Bottom of the lowest band, from local energies, in a body-centred tetragonal lattice with space group I4

A particle in the infinite continuum has H = −∇² + V, where

V = 2 C₁ + 1.5 C₂
C₁ = cos x cos z + cos y cos z
C₂ = cos(2x + y) sin z + cos(x − 2y) sin z

The coordinates are the phases bᵢ·r of the conventional cell's reciprocal basis, so ∇² = ∂x² + ∂y² + 0.75∂z², with energies in units of ħ²b₁²/2m. Reciprocal vectors G = (h, j, l) have integer entries with h + j + l even, and |G|² = h² + j² + 0.75l². Bound the least energy E₀, which is measured from V's mean.

Bounds and percentage ranges are rounded outwards (lower limits down, upper ones up). Percentages come from the printed numbers.

Term by term V ≥ −(2×2 + 1.5×2) = −7, and subdividing the cell proves V ≥ v = −5.01. To improve on E₀ ≥ −5.01, write H = (∇ + ∇S)†·(∇ + ∇S) + ε, with S real and periodic. Here ε = V + ∇²S − |∇S|² is the local energy of exp(−S). The first term is nonnegative and annihilates exp(−S), so min ε ≤ E₀ ≤ max ε (Barta).

Build S from C₁ and C₂. Each symmetrized wave C below has −∇²C = tC, so its coefficient in ∇Cᵢ·∇Cⱼ is that in CᵢCⱼ times (tᵢ + tⱼ − t)/2.

wave | t | size at most
C₁ | 1.75 | 2
C₂ | 5.75 | 2
C₃ = cos x cos y | 2 | 1
C₄ = cos 2z | 3 | 1
C₅ = cos 2x + cos 2y | 4 | 2
C₆ = cos x cos y cos 2z | 5 | 1
C₇ = cos x cos y sin 2z | 5 | 1
C₈ = cos 2x cos 2z + cos 2y cos 2z | 7 | 2
C₉ = cos 2x sin 2z + cos 2y sin 2z | 7 | 2
C₁₀ = cos(3x − y) + cos(x + 3y) | 10 | 2
C₁₁ = cos 2x cos 2y sin 2z | 11 | 1
C₁₂ = cos(3x + y) sin 2z + cos(x − 3y) sin 2z | 13 | 2
C₁₃ = cos(3x − y) cos 2z + cos(x + 3y) cos 2z | 13 | 2
C₁₄ = cos(4x + 2y) + cos(2x − 4y) | 20 | 2
C₁₅ = cos(4x + 2y) cos 2z + cos(2x − 4y) cos 2z | 23 | 2

C₁² = 1/2 + C₃ + (1/2) C₄ + (1/4) C₅ + C₆ + (1/4) C₈, so |∇C₁|² = 7/8 + (3/4) C₃ + (1/8) C₄ − (1/16) C₅ − (3/4) C₆ − (7/16) C₈
C₁C₂ = (1/2) C₇ + (1/4) C₉ + (1/2) C₁₁ + (1/4) C₁₂, so ∇C₁·∇C₂ = (5/8) C₇ + (1/16) C₉ − (7/8) C₁₁ − (11/16) C₁₂
C₂² = 1/2 − (1/2) C₄ + (1/2) C₁₀ − (1/2) C₁₃ + (1/4) C₁₄ − (1/4) C₁₅, so |∇C₂|² = 23/8 − (17/8) C₄ + (3/8) C₁₀ + (3/8) C₁₃ − (17/16) C₁₄ + (23/16) C₁₅

For S = s₁C₁ + s₂C₂, ε has mean −0.875 s₁² − 2.875 s₂², and its terms include C₁ times 2 − 1.75 s₁ and C₂ times 1.5 − 5.75 s₂.

The coefficients 8/7 and 6/23 would make ∇²S cancel V. Tuned for a term-by-term estimate, S = 0.3 C₁ + 0.26 C₂ gives
ε = −0.2731 + 1.475 C₁ + 0.005 C₂ − 0.0675 C₃ + 0.1324 C₄ + 0.005625 C₅ + 0.0675 C₆ − 0.0975 C₇ + 0.039375 C₈ − 0.00975 C₉ − 0.02535 C₁₀ + 0.1365 C₁₁ + 0.10725 C₁₂ − 0.02535 C₁₃ + 0.071825 C₁₄ − 0.097175 C₁₅.
The waves add up to at most 4.225 in size, so E₀ ≥ −4.50.

Tuned for the true minimum, S = 0.62 C₁ + 0.21 C₂ gives
ε = −0.4631375 + 0.915 C₁ + 0.2925 C₂ − 0.2883 C₃ + 0.0456625 C₄ + 0.024025 C₅ + 0.2883 C₆ − 0.16275 C₇ + 0.168175 C₈ − 0.016275 C₉ − 0.0165375 C₁₀ + 0.22785 C₁₁ + 0.179025 C₁₂ − 0.0165375 C₁₃ + 0.04685625 C₁₄ − 0.06339375 C₁₅.
At (0, 0, π), ε ≈ −1.96, and subdivision proves −2.14 ≤ ε ≤ 2.0 everywhere.

Since min ε is concave in S, it can be maximized numerically, and then proved by subdivision. The listed waves join S in order of their terms' sizes in the last ε above. The shortfall is measured from the upper end of −1.331 ≤ E₀ ≤ −1.330, which Ritz's method and a Schur complement give in 453 fully symmetric functions (the ground state is positive, so it has that symmetry).

waves in S | rounded coefficients of C₁, C₂ | E₀ ≥ | relative shortfall | time
C₁ and C₂ | 0.63, 0.21 | −2.137 | 61% | 0.1 s
+ C₈, C₁₂ | 0.68, 0.27 | −1.959 | 47% | 0.3 s
+ C₃, C₆, C₁₁ | 0.80, 0.20 | −1.721 | 29% | 1.7 s
+ C₄, C₅, C₇, C₉, C₁₀, C₁₃, C₁₄, C₁₅ | 0.80, 0.20 | −1.596 | 20% | 0.9 s
+ 15 more from the previous row's ε | 0.86, 0.20 | −1.492 | 12% | 1.5 s

Add one wave to C₁ and C₂ and optimize again, for six of the 13 others. C₃ with a rounded coefficient of −0.36 gives E₀ ≥ −2.004 (removing 16% of the shortfall), C₆ with 0.11 gives −1.981 (19%), C₇ with −0.025 gives −2.091 (5.7%), C₈ with 0.041 gives −2.064 (9.0%), C₁₁ with 0.054 gives −2.091 (5.7%) and C₁₂ with 0.020 gives −1.975 (20%).

Second-order perturbation theory gives −2²×(1/2)/1.75 − 1.5²×(1/2)/5.75 ≈ −1.3385, which is provably too low, by 0.56% to 0.64% of |E₀|.